Free energy of a mixed-spin Heisenberg cluster of seven sites

Quantum spins a, b, d, e of size 1/2 and c, f, g of size 5/2 have H = ΣJ S·S′ = 3 (a·b + a·d + b·e) + a·g + b·c + c·d + d·f + e·f + e·g. With ħ and Boltzmann's constant 1, bound F = −T ln Z at T = 3.

Bounds are rounded outwards (lower ones down, upper ones up), and the gaps between them come from the printed numbers.

There are 2⁴ × 6³ = 3456 states. With X = S(S + 1) = 3/4 and 35/4, the means mₙ of Hⁿ over them are m₁ = 0, m₂ = ΣJ²XX′/3 = (3×9×(3/4)² + 6×(3/4)×(35/4))/3 = 291/16 and, with no triangles, m₃ = −ΣJ³XX′/6 = −(3×27×(3/4)² + 6×(3/4)×(35/4))/6 = −453/32. Exact integer traces give the next ones as 667271/768, −1225265/768, 725496925/12288, −1379869043/8192.

Adding angular momenta, 3 b·(a + e) ≥ −3, 3 a·d ≥ −9/4, a·g ≥ −7/4, b·c ≥ −7/4, d·(c + f) ≥ −3 and e·(f + g) ≥ −3, so H ≥ −59/4. Parallel spins give the ceiling 39/4.

Z/3456 is the mean over the spectrum of φ(x) = exp(−(1/3)x), whose derivatives alternate in sign. A Gauss, Radau or Lobatto rule replaces the spectrum by a few weighted nodes with the same first K moments. It fixes none, one or both of those two ends as nodes, and the others are the roots of an orthogonal polynomial. By Hermite's remainder it overestimates Z if it has a node at −59/4, and otherwise underestimates it.
K = 2: Radau gives (291/3772) φ(−59/4) + 0.9229 φ(291/236) ≈ 10.534 + 0.612, so F ≥ −31.677.
   Radau gives (507/604) φ(−97/52) + (97/604) φ(39/4) ≈ 1.5632 + 0.0062, so F ≤ −25.795.
K = 3: Lobatto gives 0.0353012 φ(−59/4) + 0.8575 φ(−0.6112) + 0.1072 φ(39/4) ≈ 4.8203 + 1.0513 + 0.0042, so F ≥ −29.757.
   Gauss, from the roots of 1552x² + 1208x − 28227, gives 0.45456 φ(−4.6716) + 0.5454 φ(3.893) ≈ 2.157 + 0.149, so F ≤ −26.950.
K = 4: Radau, from the roots of x² − 1.4965x − 15.383, gives 0.012508 φ(−59/4) + 0.56317 φ(−3.2446) + 0.4243 φ(4.741) ≈ 1.7079 + 1.6609 + 0.0874, so F ≥ −28.165.
   Radau, from the roots of 786528x² + 3243172x − 9397193, gives 0.29282 φ(−6.0864) + 0.6566 φ(1.963) + 0.05060 φ(39/4) ≈ 2.227 + 0.341 + 0.002, so F ≤ −27.275.
K = 5: Lobatto, from the roots of x² + 2.075x − 13.20, gives 0.0058843 φ(−59/4) + 0.3851 φ(−4.816) + 0.5702 φ(2.741) + 0.03884 φ(39/4) ≈ 0.8035 + 1.9176 + 0.2287 + 0.0015, so F ≥ −27.691.
   Gauss, from the roots of x³ + 1.2554x² − 46.794x − 8.6771, gives 0.17123 φ(−7.411) + 0.61084 φ(−0.1847) + 0.21793 φ(6.341) ≈ 2.025 + 0.650 + 0.026, so F ≤ −27.424.
K = 6: Radau, from the roots of x³ − 1.3546x² − 42.888x + 31.471, gives 0.0025781 φ(−59/4) + 0.2420 φ(−6.277) + 0.59228 φ(0.7261) + 0.16318 φ(6.905) ≈ 0.352 + 1.961 + 0.465 + 0.016, so F ≥ −27.527.
   Radau, from the roots of x³ + 5.80568x² − 28.0318x − 63.0420, gives 0.11069 φ(−8.2729) + 0.49721 φ(−1.7900) + 0.3672 φ(4.257) + 0.02485 φ(39/4) ≈ 1.7448 + 0.9030 + 0.0888 + 0.0010, so F ≤ −27.464.

Twenty traces took 6 s. Gaps are relative to −T ln 3456 − F, which is 3.03 at the last row's midpoint, and K = 11 is skipped.
K | F ≥ | F ≤ | gap
6 | −27.527 | −27.464 | 2.1%
7 | −27.489 | −27.475 | 0.46%
8 | −27.4801 | −27.4777 | 0.079%
9 | −27.47857 | −27.47820 | 0.012%
10 | −27.478313 | −27.478262 | 0.0017%
12 | −27.47827405 | −27.47827317 | 2.9×10⁻⁵%
For the lower bound at K = 6, the bond-by-bond floor −69/4 gives −27.553, and the floor −10.42 from a certified diagonalization gives −27.491.

The susceptibility has χT = tr M²e^(−H/T)/Z, with M = ΣSᶻ. The same rules bound that trace, on the spectrum weighted by M², and it is divided by the opposite bound on Z. The mean of M² over all states is ΣX/3 = 39/4, that of M²H is (2/9)ΣJXX′ = 79/8, and higher powers of H give 120437/576, 28301/64, 100656739/9216, 1536378203/55296. With K = 12:
T | F ≥ | F ≤ | χT ≥ | χT ≤
12 | −98.546 | −98.545 | 9.032 | 9.033
6 | −50.439 | −50.438 | 8.501 | 8.502
3 | −27.479 | −27.478 | 7.826 | 7.827
3/2 | −17.472 | −17.470 | 7.164 | 7.174
3/4 | −13.57 | −13.43 | 5.61 | 8.37